The band edge of a layered potential

(a) A particle on the line has H = −d²/dx² + V (ħ²/2m = 1). V is periodic, and each period has layers of widths w = (1/4, 1/2, 1/2) and heights h = (0, 2, 1). Enclose the bottom E₀ of the spectrum.
(b) As in (a), with h = (0, 2, 8).

Bounds are rounded outwards (lower ones down, upper ones up), the free gap is rounded down, and the rank-one test's sum is rounded up. Percentages come from the rounded numbers as printed.

(a) The bottom belongs to a periodic function, and H ≥ V + W′ − W² for any W. The mean of V is μ = (1 + 1/2)/(5/4) = 6/5, an upper bound. With W′ = μ − V, W passes the interfaces at 0, 3/10, −1/10, 0 plus a constant, so centring it gives E₀ ≥ 6/5 − (1/5)² = 29/25 = 1.16.

On one period −d²/dx² ≥ Δ(1 − |1⟩⟨1|), with Δ ≤ 4π²/(Σw)², the free gap, and |1⟩ the normalized constant. By Cauchy–Schwarz, H ≥ E if E < Δ and Σw/(h + Δ − E) ≤ Σw/Δ. Here 64π²/25 > 25 = Δ, and E = 147/125 passes the rank-one test: 125/11912 + 125/6456 + 125/6206 ≤ 0.0499973 ≤ 1/20. So E₀ ≥ 147/125 = 1.176.

For an upper bound let g be periodic with mean zero and g″ = V − μ, so that ∫Vg = −∫g′². At depth t in each layer, the first-order correction is
  g = 1/32 + t/20 − 3t²/5: ∫g′² = 7/1600, ∫g² = 263/1536000
  g = 1/160 − t/4 + 2t²/5: ∫g′² = 19/2400, ∫g² = 81/256000
  g = −3/160 + 3t/20 − t²/10: ∫g′² = 13/2400, ∫g² = 41/256000
In all ∫g′² = 17/960, ∫g² = 199/307200 and ∫(V − μ)g² = 1/64000. So 1 + g gives E₀ ≤ 6/5 + (−17/960 + 1/64000)/(5/4 + 199/307200) < 1.185854.

So 1.176000 ≤ E₀ ≤ 1.185854, a gap of 70% of the depth below V's mean (0.0141). Numerically (uncertified) E₀ ≈ 1.1858505. On the same scale the lower bounds 1.160000 and 1.176000 miss it by 183% and 70%, and the upper bounds 1.200000 and 1.185854 by 100% and 0.025%.

(b) The mean of V is μ = (1 + 4)/(5/4) = 4, an upper bound. With W′ = μ − V, W passes the interfaces at 0, 1, 2, 0 plus a constant, so centring it gives E₀ ≥ 4 − 1² = 3.

Here 64π²/25 > 25 = Δ, and E = 57/16 passes the rank-one test: 4/343 + 8/375 + 8/471 ≤ 0.049981 ≤ 1/20. So E₀ ≥ 57/16 = 3.5625.

At depth t in each layer, the first-order correction is
  g = −1/80 + 11t/10 − 2t²: ∫g′² = 133/1200, ∫g² = 57/25600
  g = 11/80 + t/10 − t²: ∫g′² = 73/600, ∫g² = 191/38400
  g = −1/16 − 9t/10 + 2t²: ∫g′² = 103/600, ∫g² = 311/38400
In all ∫g′² = 97/240, ∫g² = 47/3072 and ∫(V − μ)g² = 13/960. So 1 + g gives E₀ ≤ 4 + (−97/240 + 13/960)/(5/4 + 47/3072) = 14348/3887 < 3.6913.

So 3.5625 ≤ E₀ ≤ 3.6913, a gap of 42% of the depth below V's mean (0.310). Numerically (uncertified) E₀ ≈ 3.69033. On the same scale the lower bounds 3.0000 and 3.5625 miss it by 223% and 41%, and the upper bounds 4.0000 and 3.6913 by 100% and 0.31%.